Ground-state bootstrap of coupled anharmonic modes

On the whole of ℝ³, with ħ = 1, H = ½(p_x² + p_y² + p_z²) + V and
  V = 0.5x² + 0.25x⁴ + 0.5y² + 0.25y⁴ + 2z² + z⁴ + xy² + 0.5xz − 0.25yz².
Bound the ground energy E₀ on both sides.

Bounds, including derived ones, are rounded outwards (lower ones down, upper ones up). Widths, growth factors and percentages come from the printed numbers.

The partial derivatives of V are
  V_x = x³ + y² + x + 0.5z
  V_y = y³ + 2xy − 0.25z² + y
  V_z = 4z³ − 0.5yz + 0.5x + 4z
Stationarity, ⟨[H, O]⟩ = 0, gives
  O = xp_x: ⟨p_x²⟩ = ⟨x⁴⟩ + ⟨xy²⟩ + ⟨x²⟩ + 0.5⟨xz⟩
  O = yp_y: ⟨p_y²⟩ = ⟨y⁴⟩ + 2⟨xy²⟩ − 0.25⟨yz²⟩ + ⟨y²⟩
  O = zp_z: ⟨p_z²⟩ = 4⟨z⁴⟩ − 0.5⟨yz²⟩ + 0.5⟨xz⟩ + 4⟨z²⟩
  O = p_x: ⟨x³⟩ + ⟨y²⟩ + ⟨x⟩ + 0.5⟨z⟩ = 0
  O = p_y: ⟨y³⟩ + 2⟨xy⟩ − 0.25⟨z²⟩ + ⟨y⟩ = 0
So E₀ = ⟨ε⟩, with ε = 0.75x⁴ + 0.75y⁴ + 3z⁴ + 2.5xy² − 0.625yz² + x² + xz + y² + 4z².

Every state has ⟨O†O⟩ ≥ 0, and the ground state also has ⟨O†[H, O]⟩ ≥ 0, as O cannot lower its energy. For O = ∂_x + W, with a polynomial W, these are ⟨P⟩ ≥ 0 and ⟨N⟩ ≥ 0, where
  P = xV_x + W² − W_x, N = ½V_xx − 2WV_x + 0.5|∇W|², and likewise in the other variables.

From below:
  O = ∂_x + 1.1x − 0.02y + 0.14z − 0.18x² + 0.67y²: P₁ = 1.0324x⁴ − 0.2412x²y² + 0.4489y⁴ − 0.396x³ + 0.0072x²y − 0.0504x²z + 2.474xy² − 0.0268y³ + 0.1876y²z + 2.21x² − 0.044xy + 0.808xz + 0.0004y² − 0.0056yz + 0.0196z² + 0.36x − 1.1
  O = ∂_y + 0.01 + 0.03x + y + 0.15xy + 0.02y² − 0.01yz − 0.22z²: P₂ = 0.0225x²y² + 0.006xy³ − 0.003xy²z − 0.066xyz² + 1.0004y⁴ − 0.0004y³z − 0.0087y²z² + 0.0044yz³ + 0.0484z⁴ + 0.009x²y + 2.3012xy² − 0.0006xyz − 0.0132xz² + 0.04y³ − 0.02y²z − 0.69yz² + 0.0009x² + 0.063xy + 2.0004y² − 0.0002yz − 0.0044z² − 0.1494x − 0.02y + 0.01z − 0.9999
  O = ∂_z + 0.15x + 2.2z + 0.01x² − 0.04y² − 0.01yz + 0.03z²: P₃ = 0.0001x⁴ − 0.0008x²y² − 0.0002x²yz + 0.0006x²z² + 0.0016y⁴ + 0.0008y³z − 0.0023y²z² − 0.0006yz³ + 4.0009z⁴ + 0.003x³ + 0.044x²z − 0.012xy² − 0.003xyz + 0.009xz² − 0.176y²z − 0.544yz² + 0.132z³ + 0.0225x² + 1.16xz + 8.84z² + 0.01y − 0.06z − 2.2
  ε − 0.5P₁ − 0.5P₂ − 0.5P₃ = 0.23375x⁴ + 0.10975x²y² + 0.0001x²yz − 0.0003x²z² − 0.003xy³ + 0.0015xy²z + 0.033xyz² + 0.02455y⁴ − 0.0002y³z + 0.0055y²z² − 0.0019yz³ + 0.97535z⁴ + 0.1965x³ − 0.0081x²y + 0.0032x²z + 0.1184xy² + 0.0018xyz + 0.0021xz² − 0.0066y³ + 0.0042y²z − 0.008yz² − 0.066z³ − 0.1167x² − 0.0095xy + 0.016xz − 0.0004y² + 0.0029yz − 0.4276z² − 0.1053x + 0.005y + 0.025z + 2.14995
This is 2.04 plus a sum of squares, whose exact Gram matrix has size 9.
Hence E₀ ≥ 2.04.

From above:
  O = ∂_x + 2.2x: N₄ = −4.4x⁴ − 4.4xy² − 2.9x² − 2.2xz + 2.92
  O = ∂_y + 2.1y: N₅ = −4.2y⁴ − 8.4xy² + 1.05yz² − 2.7y² + x + 2.705
  O = ∂_z + 2.7z: N₆ = −21.6z⁴ + 2.7yz² − 2.7xz − 15.6z² − 0.25y + 5.645
  −ε − 0.22N₄ − 0.24N₅ − 0.21N₆ − 0.06V_x + 0.01V_z = 0.218x⁴ + 0.258y⁴ + 1.536z⁴ − 0.06x³ + 0.484xy² − 0.194yz² + 0.04z³ − 0.362x² + 0.051xz − 0.412y² − 0.005yz − 0.724z² − 0.295x + 0.0525y + 0.01z − 2.47705
This equals −3.2 + vᵀGv, where the positive pivots of G's Gaussian elimination show that it is a sum of squares:
  v = (z², y², x², z, y, x, 1), G = [1.536, 0, 0, 0.02, −0.097, 0, −0.391; 0, 0.258, 0, 0, 0, 0.242, −0.21; 0, 0, 0.218, 0, 0, −0.03, −0.304; 0.02, 0, 0, 0.058, −0.0025, 0.0255, 0.005; −0.097, 0, 0, −0.0025, 0.008, 0, 0.02625; 0, 0.242, −0.03, 0.0255, 0, 0.246, −0.1475; −0.391, −0.21, −0.304, 0.005, 0.02625, −0.1475, 0.72295], pivots ≈ 1.5, 0.26, 0.22, 0.058, 0.0018, 0.0035, 0.023
Hence E₀ ≤ 3.2.

Give weight 1 to x, y and z and weight 2 to each momentum. Both conditions, for all O up to a total weight, and stationarity, for products of two such O, form a semidefinite program in the moments. Its least and greatest ⟨H⟩ bound E₀, and its duals are checked exactly. The width between the bounds is relative to the zero-point energy, E₀ − min V ≈ 2.32.

constraints | free moments | lower | upper | width | seconds
⟨V⟩ with position moments only | 34 | −0.0001 | none | — | 0.02
weight 2, without ⟨O†[H, O]⟩ ≥ 0 | 28 | 2.10 | none | — | 0.04
weight 2 (13 operators) | 46 | 2.10 | 2.98 | 0.38 | 0.07
weight 3 (32 operators) | 134 | 2.3154 | 2.341 | 0.011 | 1
weight 4 (71 operators) | 263 | 2.318835 | 2.31915 | 1.4×10⁻⁴ | 22

Trial states give E₀ ≤ 2.348 (Hartree product) and E₀ ≤ 2.318852 (24 oscillator states a variable). The bootstrap's upper bound passes the first at weight 3.

With constraints left out at weight 3, each bound's distance from the opposite end of the best interval, [2.318835, 2.318852], grows by the factor in brackets:

restriction | lower | upper
no O above weight 2 mixes variables | 2.3139 (×1.4) | 2.398 (×3.6)
⟨O†[H, O]⟩ ≥ 0 only to weight 2, stationarity kept | 2.10 (×63) | 2.98 (×30)
⟨O†O⟩ only to weight 2 | 2.10 (×63) | 2.88 (×25)
no O of weight 3 acts on x | 2.243 (×22) | 2.62 (×14)
no O of weight 3 acts on y | 2.251 (×20) | 2.60 (×13)

The same constraints bound other means. The further columns are uncertified.

mean of | certified at weight 3 | a loose optimum at weight 2, without ⟨O†[H, O]⟩ ≥ 0 | Hartree product state
x | [−0.219, −0.200] | −0.22 | −0.20
y | [0.026, 0.046] | 0.043 | 0.030
z | [0.0151, 0.0188] | 0.017 | 0.016
x² | [0.401, 0.422] | 0.47 | 0.39
y² | [0.412, 0.437] | 0.50 | 0.39
z² | [0.1995, 0.2020] | 0.23 | 0.20
xy | [−0.024, −0.005] | −0.025 | −0.0060
yz | [−0.0008, 0.0042] | 0.0027 | 0.00048
xz | [−0.0252, −0.0205] | −0.032 | −0.0031

The covariance of x and y is in [−0.019, 0.006], which leaves its sign open. A Gaussian with variances 0.34, 0.38 and 0.2, centred at (−0.19, 0.03, 0.01), gives E₀ ≤ 2.3599, above the best upper bound by 1.8% of the zero-point energy. The harmonic approximation min V + ½Σω, with min V ≈ 0 and ω ≈ 0.96, 1, 2.02, gives 1.99, which is provably too low.